Two electrons in an oblate quantum dot

Two electrons in a trap with frequencies 1, 1 and 3 have the relative Hamiltonian H = p² + ¼[x² + y² + 9z²] + λ/r on ℝ³, in oscillator units, with λ = 4. E₁ ≤ E₂ ≤ … are its singlet levels that are even in z, with angular momentum 2 about that axis.

Bounds, including ρ, are rounded outwards (lower ones down, upper ones up). Gaps come from the printed numbers.

At λ = 0, the levels 3(i + ½) + (j + 1), with i even and j = 2, 4, …, begin with 4.5 at (0, 2), 6.5 at (0, 4), 8.5 at (0, 6), 10.5 at (0, 8), 10.5 at (2, 2) and 12.5 at (0, 10). The tangent 4/r ≥ 6/2.8 − 2r²/2.8³ takes 0.3644 off each squared trap frequency, leaving modes 2.9386 and 0.7972. So E₁ ≥ 6.003 from 2.1429 + 0.5 × 2.9386 + 3 × 0.7972 and E₂ ≥ 7.598 from 2.1429 + 0.5 × 2.9386 + 5 × 0.7972.

Trial functions are rᵏ Y(l, m = 2) exp(−0.425r²), with θ the angle from the z axis and |l| ≤ k ≤ D. H sends rᵏ to [l(l + 1) − k(k + 1)]rᵏ⁻² + λrᵏ⁻¹ + (1.7k + 2.55)rᵏ + (−0.4725 + 2 cos²θ)rᵏ⁺², and between l = 2, 4 and 6, cos²θ has diagonal 1/7, 31/77, 5/11 and couplings √(4/147) and √(224/4719).

Levels rise with λ, and if Eₙ₊₁ ≥ ρ, a state with mean η < ρ and variance σ² proves Eₙ ≥ η − σ²/(ρ − η). So start from E₆ ≥ 12.5, and raise λ while the Ritz value of E₅ (D = 28) stays under that.
λ | Ritz values just below η | η − σ²/(ρ − η) | from here on
4 | 6.18, 8.06, 9.97, 11.88 | 12.0263 − (1.0×10⁻⁶)/(12.5 − 12.0263) | E₅ ≥ 12.026
4 | 6.18, 8.06, 9.97 | 11.8840 − (2.7×10⁻⁵)/(12.026 − 11.8840) | E₄ ≥ 11.883

At λ = 4, take ρ = 11.883. On the lowest three Ritz vectors, each negative eigenvalue μ of H − ρ against (H − ρ)² gives one of Lehmann's lower bounds ρ + 1/μ, from E₃ down. E₁'s gap is relative to its Coulomb shift 1.68.
D | functions | E₃ | E₂ | E₁ | σ² for E₁ | gap | time
4 | 4 | [7.41, 14.09] | [5.79, 9.81] | ≤ 6.458 | 1.4 | – | 8 ms
6 | 9 | [8.37, 11.82] | [6.17, 8.60] | [−96.02, 6.24] | 0.47 | 6087% | 8 ms
8 | 16 | [8.59, 10.66] | [6.72, 8.21] | [6.104, 6.188] | 0.12 | 5.0% | 10 ms
12 | 36 | [9.61, 10.03] | [8.034, 8.066] | [6.17709, 6.17778] | 0.0036 | 0.041% | 20 ms
16 | 64 | [9.939, 9.969] | [8.05887, 8.05974] | [6.177585, 6.177598] | 6.6×10⁻⁵ | 0.00077% | 40 ms
24 | 144 | [9.965782, 9.965809] | [8.05960209, 8.05960241] | [6.177594997, 6.177595000] | 1.1×10⁻⁸ | 1.8×10⁻⁷% | 0.10 s
For E₁ alone, ρ = 7.598 would have served too. E₁'s trial state has weights 0.8332, 0.1408, 0.0224, 0.0031, 0.0004 in l = 2, 4, 6, 8, 10, and under 0.0001 in each other l.